Spin conditions in density-matrix bounds: the isocyanomethyl anion (H₂CNC⁻), (6e, 6o)

The model geometry is Cs, with these bond lengths in Å: C1–N 1.38; C2–N 1.18; C1–H1, C1–H2 1.09. Angles: C1–N–C2 180°, H1–C1–N 112°, H1–C1–H2 112°. H is the Coulomb Hamiltonian of 6 electrons in the 6 natural orbitals of a CASSCF/cc-pVDZ solution, averaged equally over ³A′ and ¹A′, with 8 inner orbitals (7 a′, 1 a″) kept full. This finite model is defined by its integrals in double precision, and its lower bounds say nothing about the continuum.

Orbitals (Cs labels; main atomic weights):
1 (a′): σ(C2–N); C2 2p 42%, N 2p 34%
2 (a″): π(C2–N); N 2p 64%, C2 2p 34%
3 (a′): mixed; C2 2p 40%, C1 2p 35%
4 (a′): π*(C2–N); C2 2p 50%, N 2p 33%
5 (a″): π*(C2–N); C2 2p 63%, N 2p 33%
6 (a′): σ*(C2–N); C2 2p 37%, N 2s 28%, C2 2s 19%

The determinant Φ with occupations |221100⟩ and unpaired spins up lies at −131.0873 hartree. E is H's lowest triplet eigenvalue, in millihartree (mEh) from there, and −E will be called the correlation energy. How much does each way of imposing the spin tighten the lower bound, and can the bounds order the triplet and the singlet of this H?

Energy bounds are rounded outwards (lower ones down, upper ones up), unless marked ≈. The gaps and percentages that follow come from the printed numbers.

⟨H⟩ is linear in the one- and two-electron density matrices (the moments), so its minimum under conditions that every state obeys is a lower bound, here certified in interval arithmetic. The minimizing moments are called the optimum. With annihilators a, occupations n = a†a and their total N, ⟨B†B⟩ ≥ 0 for any linear combination B of monomials aa (D), a†a† (Q) or a†a (G). For aaa (T1) or a†aa (T2), the three-electron terms cancel in ⟨B†B + BB†⟩ ≥ 0. T2′ is ⟨B†B + CC†⟩ ≥ 0, where C is of type a†aa and B adds single annihilators to it.

Full CI (93 ³A′ functions) gives a state Ψ with the leading weights |221100⟩ 0.961, |201120⟩ 0.017, |212010⟩ 0.0090, |111111⟩ 0.0074, |021102⟩ 0.0022, |122001⟩ 0.00089 and occupations 1.986, 1.947, 1.009, 0.991, 0.053, 0.014. Ψ proves E ≤ −51.194 and is numerically exact, so a lower bound's gap to that is its own slack. The lowest singlet (¹A′, led by |222000⟩ 0.943, |220200⟩ 0.017) is at most −241.153, the lowest quintet (⁵A′, led by |211110⟩ 0.991, |121101⟩ 0.0033) is at most 286.5 and the lowest septet (⁷A′, led by |111111⟩ 1.00) is at most 1492.2.

With only ⟨X(N − 6)⟩ = 0, for X = 1 or a†a, every spin is admitted, so the singlet caps the bound at −241.153. ⟨X(S_z − 1)⟩ = 0 admits every S ≥ 1. ⟨S²⟩ = 2 on spin-averaged moments admits mixtures, such as 2/3 singlet and 1/3 quintet (2/3×0 + 1/3×6 = 2). Those trial states give 2/3×(−241.153) + 1/3×286.5 ≈ −65.3, which is below E and caps that bound. One can also fix ⟨S²⟩ together with any S_z of the triplet. In the top component, S_z = 1, which is Ψ's and has 4 ↑ and 2 ↓ electrons, ⟨S₋S₊⟩ = 2 − 1×2 = 0, so ⟨XS₊⟩ = 0 as well.

Lower bounds on E, with gaps over the correlation energy:
imposed | moments | DQG | DQG+T1 | DQG+T1+T2′ | seconds | ⟨S²⟩ at DQG
no spin | 204 | −245.2 (379%) | −243.2 (375%) | −241.6 (372%) | 0.2/0.3/1.1 | 0.00
S², averaged | 204 | −84.7 (65%) | −69.57 (36%) | −68.30 (33%) | 0.1/0.3/1 | 2.00
S_z = 1 alone | 500 | −52.691 (2.9%) | −51.581 (0.76%) | −51.241 (0.092%) | 0.5/1.0/4.0 | 2.00
S², S_z = 0 | 500 | −84.7 (65%) | −69.53 (36%) | −68.29 (33%) | 0.3/0.6/3.7 | 2.00
S², S_z = 1, S₊ | 500 | −52.643 (2.8%) | −51.578 (0.75%) | −51.239 (0.088%) | 0.4/0.8/3.8 | 2.00

The top component closes 96% of the averaged DQG gap. In a true triplet, the projection theorem gives that component's n↑, n↓ = n/2 ± 1/2 ⟨s·S⟩ for an orbital with occupation n and spin s. At the DQG optima (uncertified):
orbital | n↑, n↓ in Ψ | top component | averaged n | averaged ⟨s·S⟩ | implied n↑, n↓
1 | 0.994, 0.993 | 0.993, 0.992 | 1.976 | 0.011 | 0.994, 0.983
2 | 0.978, 0.969 | 0.977, 0.965 | 1.675 | 0.420 | 1.048, 0.628
3 | 0.999, 0.010 | 0.999, 0.012 | 1.568 | 0.569 | 1.069, 0.500
4 | 0.990, 0.001 | 0.988, 0.001 | 0.431 | 0.568 | 0.500, −0.069
5 | 0.031, 0.021 | 0.035, 0.023 | 0.327 | 0.425 | 0.376, −0.049
6 | 0.007, 0.006 | 0.008, 0.007 | 0.023 | 0.007 | 0.015, 0.008
No triplet has n₂↑ = 1.048, n₃↑ = 1.069, n₄↓ = −0.069 or n₅↓ = −0.049.

Even in the top component, the DQG optimum violates T1, for example on orbitals 2 [π(C2–N)] and 5 [π*(C2–N)]. For B = a₅↓a₅↑a₂↓ (braces are anticommutators), {B†, B} = n₂↓n₅↑n₅↓ + (1−n₂↓)(1−n₅↑)(1−n₅↓) = 1 − n₂↓ − n₅↑ − n₅↓ + n₂↓n₅↑ + n₂↓n₅↓ + n₅↑n₅↓ has the mean 0.0003 in Ψ, but −0.0006 in that optimum. Alone, this inequality gives E ≥ −52.631, closing 0.8% of the gap.

There too, the DQG optimum violates T2, for example on orbitals 1 [σ(C2–N)], 3 [mixed], 4 [π*(C2–N)] and 6 [σ*(C2–N)]. Take B₁ = a†₄↑a₁↓a₁↑ and B₂ = a†₃↓a₆↓a₁↓.
rounded mean of | Ψ | DQG
{B₁†, B₁} = n₁↑n₁↓(1−n₄↑) + (1−n₁↑)(1−n₁↓)n₄↑ = n₄↑ + n₁↑n₁↓ − n₁↑n₄↑ − n₁↓n₄↑ | 0.0115 | 0.0133
{B₂†, B₂} = n₁↓(1−n₃↓)n₆↓ + (1−n₁↓)n₃↓(1−n₆↓) | 0.0015 | 0.0008
{B₁†, B₂} = −[n₁↓ + (1−n₁↓)]a†₁↑a†₃↓a₆↓a₄↑ = −a†₁↑a†₃↓a₆↓a₄↑ | 0.0033 | 0.0044
In the last column the cross term's size exceeds the Cauchy–Schwarz limit √(0.0133×0.0008) = 0.0033. For B = B₁ − 3B₂, ⟨B†B + BB†⟩ = 0.0133 + 9×0.0008 − 6×0.0044 = −0.0059, against 0.0052 in Ψ. Alone, this 2×2 block gives E ≥ −52.612, closing 2.1% of the gap.

With averaged moments, the DQG optimum violates T1, for example on orbitals 2 [π(C2–N)], 3 [mixed] and 5 [π*(C2–N)]. Take B₁ = a₅↓a₃↑a₂↑ and B₂ = a₅↑a₃↓a₂↑.
rounded mean of | averaged Ψ | DQG
{B₁†, B₁} = n₂↑n₃↑n₅↓ + (1−n₂↑)(1−n₃↑)(1−n₅↓) = 1 − n₂↑ − n₃↑ − n₅↓ + n₂↑n₃↑ + n₂↑n₅↓ + n₃↑n₅↓ | 0.005 | 0.047
{B₂†, B₂} = n₂↑n₃↓n₅↑ + (1−n₂↑)(1−n₃↓)(1−n₅↑) | 0.004 | 0.036
{B₁†, B₂} = [n₂↑ + (1−n₂↑)]a†₃↑a†₅↓a₅↑a₃↓ = a†₃↑a†₅↓a₅↑a₃↓ | 0.000 | 0.054
In the last column the cross term's size exceeds the Cauchy–Schwarz limit √(0.047×0.036) = 0.041. For B = B₁ − B₂, ⟨B†B + BB†⟩ = 0.047 + 0.036 − 2×0.054 = −0.025, against 0.009 in the averaged Ψ.

The singlet is bounded with averaged moments and ⟨S²⟩ = 0. With the top component's bounds and the two trial energies, that encloses its height above the triplet.
conditions | singlet ≥ | at least | at most
DQG | −244.97 | −244.97 − (−51.194) = −193.776 | −241.153 − (−52.643) = −188.510
DQG+T1 | −242.986 | −242.986 − (−51.194) = −191.792 | −241.153 − (−51.578) = −189.575
DQG+T1+T2′ | −241.551 | −241.551 − (−51.194) = −190.357 | −241.153 − (−51.239) = −189.914
DQG proves that the singlet is the lower of the two in these orbitals, and the last rung pins the splitting to a width of 0.443, or 0.23% of the trial energies' difference.